19 free fermions in a floor plan of five rectangles

A B ·
C D E

The lettered columns are 2, 1 and 2 wide, and the rows, from the top, 1 and 2 high. Spinless fermions fill the lowest 19 levels λₙ of the continuum −∇² in their union, which has hard walls. Bound each level and the total energy. Is Weyl's two-term formula a bound?

Bounds are rounded outwards (lower ones down, upper ones up). Gaps and percentages come from the printed numbers.

With area 13, the Li–Yau bound on the sum is 2π×19²/13 ≥ 174.4. Cutting the region into rectangles, and freeing each side that isn't entirely wall, lowers every level. A rectangle's levels are π² times the sum of (half-waves/length)² along x and y:

piece | size | hard on | levels/π²
ABCD | 3×3 | left, bottom, top | (1/6)² + (1/3)² = 5/36; (1/2)² + (1/3)² = 13/36; (1/6)² + (2/3)² = 17/36; (1/2)² + (2/3)² = 25/36; (5/6)² + (1/3)² = 29/36; (1/6)² + 1 = 37/36; (5/6)² + (2/3)² = 41/36; (1/2)² + 1 = 5/4; (7/6)² + (1/3)² = 53/36; (5/6)² + 1 = 61/36; (1/6)² + (4/3)² = 65/36; (7/6)² + (2/3)² = 65/36; (1/2)² + (4/3)² = 73/36; too high: (7/6)² + 1 = 85/36
E | 2×2 | right, bottom, top | (1/4)² + (1/2)² = 5/16; (3/4)² + (1/2)² = 13/16; (1/4)² + 1 = 17/16; (3/4)² + 1 = 25/16; (5/4)² + (1/2)² = 29/16; (1/4)² + (3/2)² = 37/16; too high: (5/4)² + 1 = 41/16

Hard partitions raise every level:

piece | size | levels/π²
ABCD | 3×3 | (1/3)² + (1/3)² = 2/9; (1/3)² + (2/3)² = 5/9; (2/3)² + (1/3)² = 5/9; (2/3)² + (2/3)² = 8/9; (1/3)² + 1 = 10/9; 1 + (1/3)² = 10/9; (2/3)² + 1 = 13/9; 1 + (2/3)² = 13/9; (1/3)² + (4/3)² = 17/9; (4/3)² + (1/3)² = 17/9; 1 + 1 = 2; (2/3)² + (4/3)² = 20/9; (4/3)² + (2/3)² = 20/9; too high: 1 + (4/3)² = 25/9
E | 2×2 | (1/2)² + (1/2)² = 1/2; (1/2)² + 1 = 5/4; 1 + (1/2)² = 5/4; 1 + 1 = 2; (1/2)² + (3/2)² = 5/2; (3/2)² + (1/2)² = 5/2; too high: 1 + (3/2)² = 13/4

Crouzeix–Raviart levels μₙ on triangles of diameter at most h give 1/λₙ ≤ 1/μₙ + (0.1893h)² (Liu). This proves λ₂₁ ≥ 25.5, which lets the Lehmann–Goerisch method turn 20 piecewise polynomial Ritz functions into lower bounds. Level by level, there are four lower bounds and two upper ones:

n | ≥ cut | ≥ enclosing 5×3 box | ≥ Liu | ≥ Lehmann | ≤ Ritz | ≤ partitioned
1 | 1.37 | 1.49 | 1.89 | 1.9073 | 1.9074 | 2.20
2 | 3.08 | 2.67 | 3.45 | 3.4645 | 3.4646 | 4.94
3 | 3.56 | 4.64 | 5.19 | 5.2214 | 5.2215 | 5.49
4 | 4.66 | 4.78 | 5.38 | 5.4170 | 5.4171 | 5.49
5 | 6.85 | 5.96 | 7.60 | 7.6625 | 7.6626 | 8.78
6 | 7.95 | 7.41 | 8.78 | 8.8741 | 8.8742 | 10.97
7 | 8.01 | 7.93 | 10.35 | 10.4429 | 10.4431 | 10.97
8 | 10.14 | 10.26 | 11.09 | 11.1989 | 11.1990 | 12.34
9 | 10.48 | 10.70 | 11.50 | 11.6181 | 11.6183 | 12.34
10 | 11.24 | 10.96 | 13.17 | 13.3550 | 13.3552 | 14.26
11 | 12.33 | 11.44 | 13.84 | 14.0309 | 14.0311 | 14.26
12 | 14.53 | 13.42 | 15.68 | 15.9189 | 15.9192 | 18.65
13 | 15.42 | 14.25 | 16.44 | 16.6873 | 16.6877 | 18.65
14 | 16.72 | 15.30 | 18.25 | 18.5171 | 18.5181 | 19.74
15 | 17.82 | 16.18 | 19.35 | 19.7391 | 19.7393 | 19.74
16 | 17.82 | 17.94 | 19.65 | 19.9977 | 19.9989 | 21.94
17 | 17.88 | 18.59 | 20.91 | 21.3262 | 21.3283 | 21.94
18 | 20.01 | 19.12 | 21.72 | 22.1539 | 22.1569 | 24.68
19 | 22.82 | 19.73 | 23.29 | 23.7213 | 23.7348 | 24.68

Below, bracketing sums the cut and partitioned columns, and the finer Liu row and the last row sum theirs. The other rows are separate runs. Rows with a polynomial degree use Lehmann–Goerisch and Ritz, on meshes that are plain or graded towards the re-entrant corners. Liu's totals are compared with the last upper bound.

method | size | total ≥ | total ≤ | gap/upper | time
bracketing | 2 and 2 pieces | 222 | 273 | 19% | –
Liu, h = 0.50 | 368 edges | 203.1 | – | 19% | 50 ms
Liu, h = 0.13 | 6080 edges | 247.5 | – | 1.5% | 0.8 s
degree 2 | 113 functions | no bound, as Ritz value 20 is 27.83 | 271.9 | – | 6 ms
degree 3 | 265 functions | 241 | 253 | 4.7% | 20 ms
degree 3, graded | 385 functions | 243.8 | 252.5 | 3.4% | 30 ms
degree 5, graded | 1441 functions | 251.254 | 251.278 | 0.0096% | 90 ms

With perimeter 16, Weyl's (13λ − 16√λ)/(4π) = n − 1/2 gives 2.38, 3.87, 5.23, 6.53, 7.78, 9.01, 10.2, 11.4, 12.6, 13.7, 14.9, 16.0, 17.2, 18.3, 19.4, 20.6, 21.7, 22.8, 23.9. It is over 0.6% too high for n = 1, 2, 4, 5, 6, 8, 9, 10, 11, 13, 16, 17, 18 and 19 and over 0.6% too low for n = 7, 14 and 15, so it bounds the levels from neither side. Its total is 258.